A donor in a parabolic wire

The confinement has ω_x = 0.2 and ω_y = 0.2. In effective atomic units and without spin, H = ½p² + 0.02x² + 0.02y² − 1/r. Enclose E, the second level with L_z = m = 2 and odd parity under z → −z, in the 3D continuum.

Bounds, including intermediate ones, are rounded outwards (lower ones down, upper ones up). Gaps and percentages come from the printed numbers.

Expanded, H = H₀ − 1/r with H₀ = ½p² + 0.02ρ², where ρ² = x² + y². Its transverse frequency is 0.2. Its spectrum in the sector starts at E₀ = 3·0.2 = 0.6.

Dropping the harmonic terms leaves the Coulomb level n = 5, so E ≥ −1/50. The tangent 0.02ρ² ≥ 0.39547 − 1.955/ρ² turns |m| = 2 into 0.3 and n into 3.3, so E ≥ 0.34955. Giving 0.12p² to the attraction puts its level n = 5 at −0.02/0.24. Then H₀ − 0.12p² starts at 0.6·√0.76 ≥ 0.52306. Together, E ≥ 0.43972.

To prove E ≥ ε, show that H − ε has at most one negative eigenvalue. For a share t of the kinetic energy, write H − ε = [t(p² + λ²)/2 − 1/r] + W. The bracket is diagonal in the Sturmians, which are Coulomb functions with the common exponent λ and ⟨1/r⟩ = 1. Its entries are tλn − 1, with n = radial nodes + ℓ + 1, so only the first few are negative. If W ≥ 0, then W ≥ WP(PWP)⁻¹PW for any projector P (Aronszajn), and with P on a few Sturmians that leaves a finite matrix. For one function φ, with w = ⟨s, Wφ⟩ on each Sturmian s, the determinant changes sign, so that one negative eigenvalue is lifted, if ⟨φ, Wφ⟩ + Σw²/(tλn − 1) < 0. Sturmians left out of a table have w = 0.

Take t = 0.16, λ = 1.1 and ε = 0.453. Then H₀ − 0.08p² starts at 0.6·√0.84 ≥ 0.54990. That is at least ε + tλ²/2 = 0.5498, so W ≥ 0. For the single Sturmian φ with nℓ = 5f,
  Wφ = [4.62/r − 1.058 + 0.02ρ²]φ.
The table has each operator's element between s and φ at λ = 1. By scaling, w is their sum with the weights −1.058/1.1 ≈ −0.96182 and 0.02/1.1³ ≈ 0.015026, plus 4.62 for s = φ.
s (nℓ) | overlap | ρ² | w | tλn − 1 | w²/(tλn − 1)
4f | −√2 | −45√2 | 0.4040 | −0.296 | −0.5514
5f | 5 | 150 | 2.065 | −0.12 | −35.54
6f | −3√2/2 | −105√2 | −0.1909 | 0.056 | 0.6508
6h | 0 | 15√10 | 0.7127 | 0.056 | 9.070
7f | 0 | 18√15 | 1.048 | 0.232 | 4.734
7h | 0 | −9√30 | −0.7407 | 0.232 | 2.365
8f | 0 | −√165 | −0.1930 | 0.408 | 0.09130
8h | 0 | √195 | 0.2098 | 0.408 | 0.1079
The last column and ⟨φ, Wφ⟩ = 2.065 add up to −17 < 0. That lifts one of the two negative eigenvalues, so E ≥ 0.453.

Now P takes all Sturmians with n ≤ N. The upper bound is Rayleigh–Ritz's in the same shells, with its own λ, and both are checked in interval arithmetic.
N | functions | λ | t | lower | upper | gap/binding | seconds, given λ
5 | 2 | 0.95 | 0.18 | 0.462 | 0.97 | 8.2 | 0.01
6 | 4 | 1.2 | 0.121 | 0.475 | 0.77 | 4.8 | 0.01
8 | 9 | 1.2 | 0.099 | 0.498 | 0.638 | 2.3 | 0.02
10 | 16 | 1 | 0.106 | 0.514 | 0.592 | 1.3 | 0.02
13 | 30 | 1.2 | 0.072 | 0.526 | 0.567 | 0.66 | 0.01
17 | 56 | 1.2 | 0.068 | 0.5302 | 0.5477 | 0.28 | 0.02
23 | 110 | 1.2 | 0.063 | 0.5346 | 0.5399 | 0.085 | 0.03
31 | 210 | 1.5 | 0.0438 | 0.53741 | 0.53818 | 0.012 | 0.1
43 | 420 | 1.5 | 0.043 | 0.537957 | 0.5379875 | 4.9e-4 | 0.3
54 | 676 | 2 | 0.0269 | 0.5379816 | 0.5379831 | 2.4e-5 | 2
The binding energy obeys 0.0620169 ≤ E₀ − E ≤ 0.0620184, and relative gaps use its lower end. The earlier lower bounds fall short of the best upper one by 900% (free atom), 304% (tangent), 158% (shared kinetic energy) and 137% (one-function projection). For a host like GaAs (mass 0.067, permittivity 12.5) the energy unit is 11.7 meV, so this level lies about 0.726 meV below E₀.

Keeping only the lowest angular momenta, at N = 31 and the same λ, with t searched afresh:
max ℓ | its weight in ψ at N = 54 (uncertified) | lower | upper
3 | 0.1416 | 0.451 | 0.86
5 | 0.1413 | 0.486 | 0.71
7 | 0.2209 | 0.508 | 0.624
9 | 0.1959 | 0.521 | 0.586
11 | 0.1334 | 0.525 | 0.566

The best Ritz function's moments (uncertified) are ⟨1/r⟩ ≈ 0.0997, ⟨ρ²⟩ ≈ 14.7 and ⟨z²⟩ ≈ 152.

Other levels, bounded the same way:
sector | level | lower | upper | level − E ≥ | ≤
m = 0, even in z | 1 | −0.464607 | −0.464603 | −1.002591 | −1.002584
m = 0, odd in z | 1 | −0.014276 | −0.014257 | −0.552260 | −0.552238
m = 1, even in z | 1 | 0.078644 | 0.078646 | −0.459340 | −0.459335
m = 2, odd in z | 1 | 0.463268 | 0.463277 | −0.074716 | −0.074704

Varying a factor on the confining frequencies:
factor | E₀ | binding at least | at most
0.3 | 0.18 | 0.047971 | 0.047972
0.7 | 0.42 | 0.057707 | 0.057712
1 | 0.6 | 0.062016 | 0.062019
1.4 | 0.84 | 0.06611 | 0.06631